Exactly solvable pieces for the spin-1/2 Heisenberg model on the trellis lattice, J = (1, 1, 1)

Spins 1/2 sit on the infinite trellis lattice (3³.4²). Its 2D cell has two sites (A1, A2), and A1(1,0) is A1 shifted by (1,0) cells. Each cell's five bonds form three symmetry classes:
class 1, J₁ = 1: A1–A1(1,0), A2–A2(1,0) (making chains)
class 2, J₂ = 1: A1–A2, A1–A2(1,0) (making chains)
class 3, J₃ = 1: A1–A2(0,1) (making dimers)
H = Σ J Sᵢ·Sⱼ counts each bond once, with ħ = 1. Bound the ground-state energy per site, e.

Decimal bounds are rounded outwards (lower ones down, upper ones up). Gaps and percentages come from the printed numbers.

Let cₖ be the mean of ⟨S·S⟩ over class k. The classes have 1, 1 and 1/2 bonds per site, so e = c₁ + c₂ + (1/2)c₃. An operator inequality on a small piece, averaged over its symmetry copies, constrains c₁, c₂ and c₃ in any state. Minimizing e under such constraints gives a lower bound. A piece's sites are numbered as listed, and a sum of spins shares its letter with its quantum number.

Single bonds allow −3/4 ≤ c₁, c₂, c₃ ≤ 1/4, so e ≥ −15/8, with the optimum c = (−3/4, −3/4, −3/4).

Stars.
(a) On the five-arm star {A1, A2, A1(1,0), A1(−1,0), A2(1,0), A2(0,1)}, K = S₂+…+S₆ and T = S₁+K give S₁·K = (1/2)T(T+1) − (1/2)K(K+1) − 3/8, with minimum −7/4 at (K, T) = (5/2, 2) (next −5/4 at (3/2, 1), then −3/4 at (1/2, 0)). Its bonds 1–3, 1–4 (class 1), 1–2, 1–5 (class 2) and 1–6 (class 3) give 2c₁ + 2c₂ + c₃ ≥ −7/4, which the last optimum's −15/4 violates.
By (a), e = (1/2)(2c₁ + 2c₂ + c₃) ≥ −7/8, now at c = (−1/4, −1/4, −3/4).

Simplices.
(b) On the triangle {A1, A2, A2(1,0)}, T = S₁+S₂+S₃ gives S₁·S₂ + S₁·S₃ + S₂·S₃ = (1/2)T(T+1) − 9/8, with minimum −3/4 at T = 1/2 (next 3/4 at 3/2). Its bonds 2–3 (class 1) and 1–2, 1–3 (class 2) give c₁ + 2c₂ ≥ −3/4, which the last optimum's −3/4 just meets.
They gain nothing, as c = (−1/4, −1/4, −3/4) still satisfies the one inequality kept for these pieces.

Complete multipartite pieces.
(c) On the square {A1, A2, A1(−1,0), A2(1,0)} (opposite corners first), K = S₁+S₂, L = S₃+S₄ and T = K+L give K·L = (1/2)T(T+1) − (1/2)L(L+1) − (1/2)K(K+1), with minimum −2 at (K, L, T) = (1, 1, 0) (next −1 at (1, 1, 1)). Its bonds 1–3, 2–4 (class 1) and 1–4, 2–3 (class 2) give 2c₁ + 2c₂ ≥ −2, which the last optimum's −1 satisfies.
They gain nothing, as c = (−1/4, −1/4, −3/4) still satisfies both inequalities kept for these pieces. The other is 2c₁ + 2c₃ ≥ −2, from equal weights on the square {A1, A2(1,1), A1(1,0), A2(0,1)} (opposite corners first).

Pieces with weighted inner bonds.
(d) On the 5-site piece {A1, A1(1,0), A2(0,1), A2, A1(−1,0)}, K = S₄+S₅, L = S₂+S₃+K and T = S₁+L give 2S₁·L + S₄·S₅ = T(T+1) − L(L+1) + (1/2)K(K+1) − 3/2, with minimum −11/4 at (K, L, T) = (0, 1, 1/2) and (1, 2, 3/2) (next −7/4 at (1, 1, 1/2)). Its bonds 1–2, 1–5 (class 1), 1–4, 4–5 (class 2) and 1–3 (class 3), counted with their weights, give 4c₁ + 3c₂ + 2c₃ ≥ −11/4, which the last optimum's −13/4 violates.
(e) On the 6-site piece {A1, A2(0,1), A2, A1(−1,0), A1(1,0), A2(1,0)}, K = S₃+S₄, L = S₅+S₆, M = S₂+K+L and T = S₁+M give 2S₁·M + S₅·S₆ + S₃·S₄ = T(T+1) − M(M+1) + (1/2)L(L+1) + (1/2)K(K+1) − 9/4, with minimum −3 at (K, L, M, T) = (0, 0, 1/2, 0), (0, 1, 3/2, 1) and (1, 1, 5/2, 2) (next −2 at (0, 1, 1/2, 0) and (1, 1, 3/2, 1)), up to swapping like groups of sites. Its bonds 1–4, 1–5 (class 1), 1–3, 1–6, 3–4, 5–6 (class 2) and 1–2 (class 3), counted with their weights, give 4c₁ + 6c₂ + 2c₃ ≥ −3, which the last optimum's −4 violates.
By (d) and (e), e = (1/6)(4c₁ + 3c₂ + 2c₃) + (1/12)(4c₁ + 6c₂ + 2c₃) ≥ −11/24 − 1/4 = −17/24, now at c = (−5/12, −1/12, −5/12).

Trial states give upper bounds.
Point the spins in a plane, with A1 at 0°, A2 at 105°, and turn them by 150° and 75° per cell along the two axes. Then c₁ = (1/4)cos 150°, c₂ = (1/4)cos 105° and c₃ = (1/4)cos 180°, so e ≤ −0.4062.
Put A2 down and A1 up, reversing with each step along the first axis. Then 2 of 2, 1 of 2 and 1 of 1 bonds are antiparallel, so c = (−1/4, 0, −1/4) and e ≤ −3/8 = −0.375.
On each antiparallel bond, with i up and j down, now apply exp(−2iθ SˣᵢSʸⱼ), and write s = sin θ, u = cos θ. These gates commute, and a partner of spin S shortens a site's mean spin by u^(2S). Summing 2S over a site's partners gives m = 4. With g = uᵐ⁻¹, a gated bond's ⟨S·S⟩ is multiplied by gᵢgⱼ + s(gᵢ + gⱼ), and any other's by u^(2S) for each partner that its ends don't share:
  c₁ = −(1/4)u⁶ − (1/2)su³
  c₂ = (1/8)u⁴ − (1/8)u⁶ − (1/4)su³
  c₃ = −(1/4)u⁶ − (1/2)su³
At s = 0.3, c ≈ (−0.318605, −0.055790, −0.318605) and e ≤ −0.5336.
Or isolate the square {A1, A2(1,1), A1(1,0), A2(0,1)}, repeated by (2,0) and (1,−1). Rotation-averaged ground states make all other bonds vanish. On {A1, A2(1,1), A1(1,0), A2(0,1)}, the levels are those of (c). So e ≤ (−2)/4 = −1/2 = −0.5.

Each row keeps the pieces above it, except in the last column. Gaps run from the exact fractions above to the −0.5336 of the gated state, relative to its magnitude.
pieces added | inequalities kept for these pieces (the strongest for each left side) | e ≥ | gap | e ≥ from these and single bonds
single bonds | 6 | −1.8750 | 251% | −1.8750
stars | 13 | −0.8750 | 64% | −0.8750
simplices | 1 | −0.8750 | 64% | −1.1250
complete multipartite pieces | 2 | −0.8750 | 64% | −1.3750
pieces with weighted inner bonds | 30 | −0.7084 | 33% | −0.7084
The last column also rests on:
  for simplices, e = (1/2)c₁ + (1/2)c₃ + (1/2)(c₁ + 2c₂) ≥ −3/8 − 3/8 − 3/8 = −9/8
  for complete multipartite pieces, e = (1/2)c₃ + (1/2)(2c₁ + 2c₂) ≥ −3/8 − 1 = −11/8
Of the inequalities kept in all rows together, 40 aren't printed above, as no bound in the table needs them.

So −0.7084 ≤ e ≤ −0.5336. The gated state leaves slack 0.6710 in (d) and 0.7536 in (e). Multiplied by 1/6 and 1/12, that is 64% and 36% of the gap of 0.1748. With e ≤ −0.5336, single bonds and the lettered inequalities force c₂ ≥ −0.433.

Varying J₃ alone also uses:
  5c₁ + 4c₂ ≥ −11/4, from weights 2 (1–2, 1–3, 1–4, 1–5) and 1 (4–5) on the 5-site piece {A1, A1(1,0), A1(−1,0), A2, A2(1,0)}
  4c₁ + 6c₂ ≥ −5/2, from weights 2 (1–2, 1–3, 1–4, 1–5) and 1 (2–3, 4–5) on the bow tie {A1, A2, A1(−1,0), A1(1,0), A2(1,0)}
  5c₁ + 4c₂ + 2c₃ ≥ −13/4, from weights 2 (1–2, 1–3, 1–4, 1–5, 1–6) and 1 (5–6) on the 6-site piece {A1, A1(1,0), A1(−1,0), A2(0,1), A2, A2(1,0)}
The bound is then a broken line:
J₃ | optimal c | e ≥
0 to 6/7 | (−13/28, −3/28, −1/4) | −4/7 − (1/8)J₃
6/7 to 1 | (−5/12, −1/12, −5/12) | −1/2 − (5/24)J₃
1 to 2 | (−1/4, −1/12, −3/4) | −1/3 − (3/8)J₃